From D towards DQG, one inequality at a time: H₂AlF with Al–H at 2.3 Å, (8e, 7o)

The model geometry is planar C2v, with these bond lengths in Å: Al–F 1.67; each Al–H 1.58. Angle: H1–Al–H2 126°. From there Al–H1 and Al–H2 are set to 2.3 Å, the pieces moving rigidly. H is the Coulomb Hamiltonian of 8 electrons in the 7 natural orbitals of a ¹A₁ CASSCF/cc-pVDZ solution, with 8 inner orbitals (5 a₁, 1 b₁, 2 b₂) kept full. This finite model is defined by its integrals in double precision, and its lower bounds say nothing about the continuum.

Orbitals (C2v labels; main atomic weights; outer means beyond the valence shells):
1 (a₁): F 2p
2 (b₁): F 2pπ
3 (a₁): σ(Al–H); Al 3s 46%, H 1s 42%
4 (b₂): σ(Al–H); H 1s 67%, Al 3p 32%
5 (a₁): σ*(Al–H); H 1s 57%, Al 3s 37%
6 (b₂): σ*(Al–H); Al 3p 58%, H 1s 33%
7 (b₁): outer F p

The determinant Φ with occupations |2222000⟩ lies at −342.4399 hartree. E is H's lowest singlet eigenvalue, in millihartree (mEh) from there, and −E will be called the correlation energy. Starting from the D lower bound, how much does each short violated inequality of type Q or G buy?

Energy bounds are rounded outwards (lower ones down, upper ones up). The gaps and percentages that follow come from the printed numbers.

⟨H⟩ is linear in the one- and two-electron density matrices (the moments), so its minimum under conditions that every state obeys is a lower bound, here certified in interval arithmetic. The minimizing moments are called the optimum. With annihilators a, occupations n = a†a and their total N, ⟨B†B⟩ ≥ 0 for any linear combination B of monomials aa (D), a†a† (Q) or a†a (G). The moments are spin-invariant, and obey the sum rules ⟨X(N − 8)⟩ = ⟨XS_z⟩ = 0 for X = 1 or a†a.

Full CI (142 ¹A₁ functions) gives a state Ψ with the leading weights |2222000⟩ 0.880, |2220200⟩ 0.052, |2211110⟩ 0.040, |2202200⟩ 0.011, |2022002⟩ 0.0050, |2220020⟩ 0.0039 and occupations 1.999, 1.988, 1.927, 1.842, 0.172, 0.060, 0.012. Ψ proves E ≤ −82.018 and is numerically exact, so a lower bound's gap to that is its own slack. D gives E ≥ −4848.0, a gap of 5811% of the correlation energy, and DQG gives E ≥ −83.614 (1.9%, in 0.06 s). Each step below finds a few monomials that expose a violation in the last optimum, imposes the condition on all their combinations (a small block of its matrix), and minimizes again. Progress is given as a share of the way from D to DQG. Moments are uncertified, and those of the D optimum include the occupations 0.022, 3.505, 3.516, 0.000, 0.463, 0.000, 0.495.

Step 1. The optimum violates G on orbitals 2 [F 2pπ] and 3 [σ(Al–H)]. For B = a†₃↑a₂↓, B†B = n₂↓(1−n₃↑) = n₂↓ − n₂↓n₃↑ has the mean 0.037 in Ψ, but −4.409 in that optimum. Then E ≥ −4762.2, up by 85.8, and 1.8% of the way.

Step 2. The optimum violates G on orbitals 2 [F 2pπ] and 4 [σ(Al–H)]. For B = a†₂↑a₄↓, B†B = (1−n₂↑)n₄↓ = n₄↓ − n₂↑n₄↓ has the mean 0.006 in Ψ, but −3.322 in that optimum. Then E ≥ −4449.1, up by 313.1, and 8.4% of the way.

Step 3. The optimum violates G on orbitals 1 [F 2p] and 4 [σ(Al–H)]. For B = a†₄↑a₁↓, B†B = n₁↓(1−n₄↑) = n₁↓ − n₁↓n₄↑ has the mean 0.079 in Ψ, but −2.883 in that optimum. Then E ≥ −4408.6, up by 40.5, and 9.2% of the way.

Step 4. The optimum violates G on orbitals 2 [F 2pπ] and 5 [σ*(Al–H)]. For B = a†₂↑a₅↓, B†B = (1−n₂↑)n₅↓ = n₅↓ − n₂↑n₅↓ has the mean 0.001 in Ψ, but −3.734 in that optimum. Then E ≥ −4373.3, up by 35.3, and 10% of the way.

Step 5. The optimum violates G on orbitals 1 [F 2p] and 3 [σ(Al–H)]. For B = a†₁↑a₃↓, B†B = (1−n₁↑)n₃↓ = n₃↓ − n₁↑n₃↓ has the mean 0.001 in Ψ, but −2.578 in that optimum. Then E ≥ −4041.1, up by 332.2, and 17% of the way.

Step 6. The optimum violates G on orbitals 1 [F 2p] and 5 [σ*(Al–H)]. For B = a†₁↑a₅↓, B†B = (1−n₁↑)n₅↓ = n₅↓ − n₁↑n₅↓ has the rounded mean 0.000 in Ψ, but −1.980 in that optimum. Then E ≥ −3585.6, up by 455.5, and 26% of the way.

Step 7. The optimum violates G on orbitals 2 [F 2pπ] and 6 [σ*(Al–H)]. For B = a†₂↑a₆↓, B†B = (1−n₂↑)n₆↓ = n₆↓ − n₂↑n₆↓ has the rounded mean 0.000 in Ψ, but −2.131 in that optimum. Then E ≥ −3521.8, up by 63.8, and 28% of the way.

Step 8. The optimum violates G on orbitals 1 [F 2p] and 6 [σ*(Al–H)]. For B = a†₁↑a₆↓, B†B = (1−n₁↑)n₆↓ = n₆↓ − n₁↑n₆↓ has the rounded mean 0.000 in Ψ, but −2.149 in that optimum. Then E ≥ −3038.7, up by 483.1, and 38% of the way.

Step 9. The optimum violates G on orbitals 2 [F 2pπ], 5 [σ*(Al–H)] and 7 [outer F p]. Take B₁ = a†₇↑a₅↑ and B₂ = a†₂↑a₅↑.
rounded mean of | Ψ | after step 8
B₁†B₁ = n₅↑(1−n₇↑) = n₅↑ − n₅↑n₇↑ | 0.085 | 0.045
B₂†B₂ = (1−n₂↑)n₅↑ = n₅↑ − n₂↑n₅↑ | 0.001 | −0.300
B₁†B₂ = −n₅↑a†₂↑a₇↑ | 0.000 | 1.261
The last column's −0.300 for B₂ is already impossible, and the cross term makes it worse. For B = B₁ − B₂, ⟨B†B⟩ = 0.045 − 0.300 − 2×1.261 = −2.777, against 0.086 in Ψ. Then E ≥ −2957.4, up by 81.3, and 40% of the way.

Step 10. The optimum violates G on orbitals 1 [F 2p] and 5 [σ*(Al–H)]. For B = a†₅↑a₁↑, B†B = n₁↑(1−n₅↑) = n₁↑ − n₁↑n₅↑ has the mean 0.914 in Ψ, but −0.903 in that optimum. Then E ≥ −2883.9, up by 73.5, and 41% of the way.

Some later steps, taken in the same way:
step | type | the block's lowest eigenvalue | E ≥ | of the way | gap over −E
15 | G | −0.69 | −2613.5 | 47% | 3086%
20 | Q | −0.46 | −1923.1 | 61% | 2245%
30 | G | −0.51 | −1391.9 | 73% | 1597%
40 | Q | −0.51 | −1030.7 | 80% | 1157%

At step 10, withdrawing the block of step 1, 2, 3, 4, 5, 6, 7, 8, 9 or 10 would cost 1855.1, 1779.0, 1452.6, 441.9, 1333.5, 490.6, 701.4, 637.9, 154.8 or 73.5 mEh. After step 40, the whole matrices still have an eigenvalue of −0.71 in Q and −2.8 in G.